Bazley's projection for a perturbed oscillator in three dimensions

(a) A particle in three dimensions has H = −∇² + V with V = V₀ + P, V₀ = r²/4 and P = r²/(2(r² + 2)) (ħ²/2m = 1). E₀ is its lowest energy. Bound E₀ from below using only matrix elements of 1/P.
(b) As in (a), with P = 4r²/(r² + 2).

Bounds are rounded outwards (lower ones down, upper ones up). Gaps and percentages come from the rounded numbers as printed.

(a) The ground state has no node, so work among radial states. Here ∇²ψ = ψ″ + 2ψ′/r, with weight r².

With V₀ alone the levels are eₙ = (1/2)(4n + 3), so E₀ ≥ 3/2. As P > 0, Cauchy–Schwarz gives P ≥ Σ|φᵢ⟩(M⁻¹)ᵢⱼ⟨φⱼ| over the first few eigenfunctions, with Mᵢⱼ = (φᵢ, φⱼ/P). This leaves all other levels unmoved. Here 1/P = 2 + 4/r². In units of ‖φ₀‖², integrals are averages over e^(−r²/2), with ⟨rⁿ⁺²⟩/⟨rⁿ⟩ = n + 3.

Start with φ₀ = e^(−r²/4):
  M₀₀ = ⟨4/r² + 2⟩ = 4 + 2 = 6
The lowest level moves to 3/2 + 1/6 = 5/3, which is under e₁ = 7/2 and so bounds E₀.

Add φ₁ = (1 − r²/3)e^(−r²/4), of energy 7/2 and squared norm 2/3:
  M₀₁ = ⟨4/r² + 2/3 − 2r²/3⟩ = 4 + 2/3 − 2 = 8/3
  M₁₁ = ⟨4/r² − 2/3 − 8r²/9 + 2r⁴/9⟩ = 4 − 2/3 − 8/3 + 10/3 = 4
On this span the operator is diag(e) + M⁻¹diag(‖φ‖²) = [[33/19, −2/19], [−3/19, 71/19]]. Its characteristic equation 19E² − 104E + 123 = 0 has no root below 1.728, which is under e₂ = 11/2 and so bounds E₀.

Add φ₂ = (1 − 2r²/3 + r⁴/15)e^(−r²/4), of energy 11/2 and squared norm 8/15:
  M₀₂ = ⟨4/r² − 2/3 − 16r²/15 + 2r⁴/15⟩ = 4 − 2/3 − 16/5 + 2 = 32/15
  M₁₂ = ⟨4/r² − 2 − 38r²/45 + 22r⁴/45 − 2r⁶/45⟩ = 4 − 2 − 38/15 + 22/3 − 14/3 = 32/15
  M₂₂ = ⟨4/r² − 10/3 − 16r²/45 + 4r⁴/5 − 4r⁶/25 + 2r⁸/225⟩ = 4 − 10/3 − 16/15 + 12 − 84/5 + 42/5 = 16/5
On this span the operator is diag(e) + M⁻¹diag(‖φ‖²) = [[303/173, −14/173, −8/173], [−21/173, 657/173, −20/173], [−15/173, −25/173, 999/173]]. Its characteristic equation 173E³ − 1959E² + 6689E − 6627 = 0 has no root below 1.7454, which is under e₃ = 15/2 and so bounds E₀.

Upper bound. Take ψ = (2 + r²)φ with φ = e^(−r²/2), where the prefactor cancels the denominator of P. Averaging over the normalized φ², ⟨rⁿ⁺²⟩/⟨rⁿ⟩ = (n + 3)/2, so ⟨r²⟩ = 3/2, ⟨r⁴⟩ = 15/4 and ⟨r⁶⟩ = 105/8. Then
  norm = ⟨r⁴ + 4r² + 4⟩ = 15/4 + 6 + 4 = 55/4
  kinetic = ⟨r⁶⟩ = 105/8
  potential = ⟨r⁶/4 + 3r⁴/2 + 2r²⟩ = 105/32 + 45/8 + 3 = 381/32
and E₀ ≤ (105/8 + 381/32)/(55/4) = 801/440 < 1.8205.

So 1.7454 ≤ E₀ ≤ 1.8205, a gap of 30% of the shift that P causes (0.254). Numerically (uncertified) E₀ ≈ 1.75369. On the same scale the lower bounds 1.5000, 1.6666, 1.7280 and 1.7454 miss it by 100%, 34%, 10% and 3.3%, and the upper by 26%.

(b) With V₀ alone the levels are eₙ = (1/2)(4n + 3), so E₀ ≥ 3/2. Here 1/P = 1/4 + 1/(2r²).

Start with φ₀ = e^(−r²/4):
  M₀₀ = ⟨1/(2r²) + 1/4⟩ = 1/2 + 1/4 = 3/4
The lowest level moves to 3/2 + 4/3 = 17/6, which is under e₁ = 7/2 and so bounds E₀.

Add φ₁ = (1 − r²/3)e^(−r²/4), of energy 7/2 and squared norm 2/3:
  M₀₁ = ⟨1/(2r²) + 1/12 − r²/12⟩ = 1/2 + 1/12 − 1/4 = 1/3
  M₁₁ = ⟨1/(2r²) − 1/12 − r²/9 + r⁴/36⟩ = 1/2 − 1/12 − 1/3 + 5/12 = 1/2
On this span the operator is diag(e) + M⁻¹diag(‖φ‖²) = [[129/38, −16/19], [−24/19, 205/38]]. Its characteristic equation 76E² − 668E + 1311 = 0 has no root below 2.95, which is under e₂ = 11/2 and so bounds E₀.

Add φ₂ = (1 − 2r²/3 + r⁴/15)e^(−r²/4), of energy 11/2 and squared norm 8/15:
  M₀₂ = ⟨1/(2r²) − 1/12 − 2r²/15 + r⁴/60⟩ = 1/2 − 1/12 − 2/5 + 1/4 = 4/15
  M₁₂ = ⟨1/(2r²) − 1/4 − 19r²/180 + 11r⁴/180 − r⁶/180⟩ = 1/2 − 1/4 − 19/60 + 11/12 − 7/12 = 4/15
  M₂₂ = ⟨1/(2r²) − 5/12 − 2r²/45 + r⁴/10 − r⁶/50 + r⁸/900⟩ = 1/2 − 5/12 − 2/15 + 3/2 − 21/10 + 21/20 = 2/5
On this span the operator is diag(e) + M⁻¹diag(‖φ‖²) = [[1215/346, −112/173, −64/173], [−168/173, 2035/346, −160/173], [−120/173, −200/173, 2663/346]]. Its characteristic equation 1384E³ − 23652E² + 125934E − 204867 = 0 has no root below 3.12, which is under e₃ = 15/2 and so bounds E₀.

Upper bound. Take ψ = (2 + r²)φ with φ = e^(−3r²/4), where the prefactor cancels the denominator of P. Averaging over the normalized φ², ⟨rⁿ⁺²⟩/⟨rⁿ⟩ = (n + 3)/3, so ⟨r²⟩ = 1, ⟨r⁴⟩ = 5/3 and ⟨r⁶⟩ = 35/9. Then
  norm = ⟨r⁴ + 4r² + 4⟩ = 5/3 + 4 + 4 = 29/3
  kinetic = ⟨9r⁶/4 + 3r⁴ + r²⟩ = 35/4 + 5 + 1 = 59/4
  potential = ⟨r⁶/4 + 5r⁴ + 9r²⟩ = 35/36 + 25/3 + 9 = 659/36
and E₀ ≤ (59/4 + 659/36)/(29/3) = 595/174 < 3.420.

So 3.120 ≤ E₀ ≤ 3.420, a gap of 16% of the shift that P causes (1.82). Numerically (uncertified) E₀ ≈ 3.3187. On the same scale the lower bounds 1.500, 2.833, 2.950 and 3.120 miss it by 100%, 27%, 20% and 11%, and the upper by 5.6%.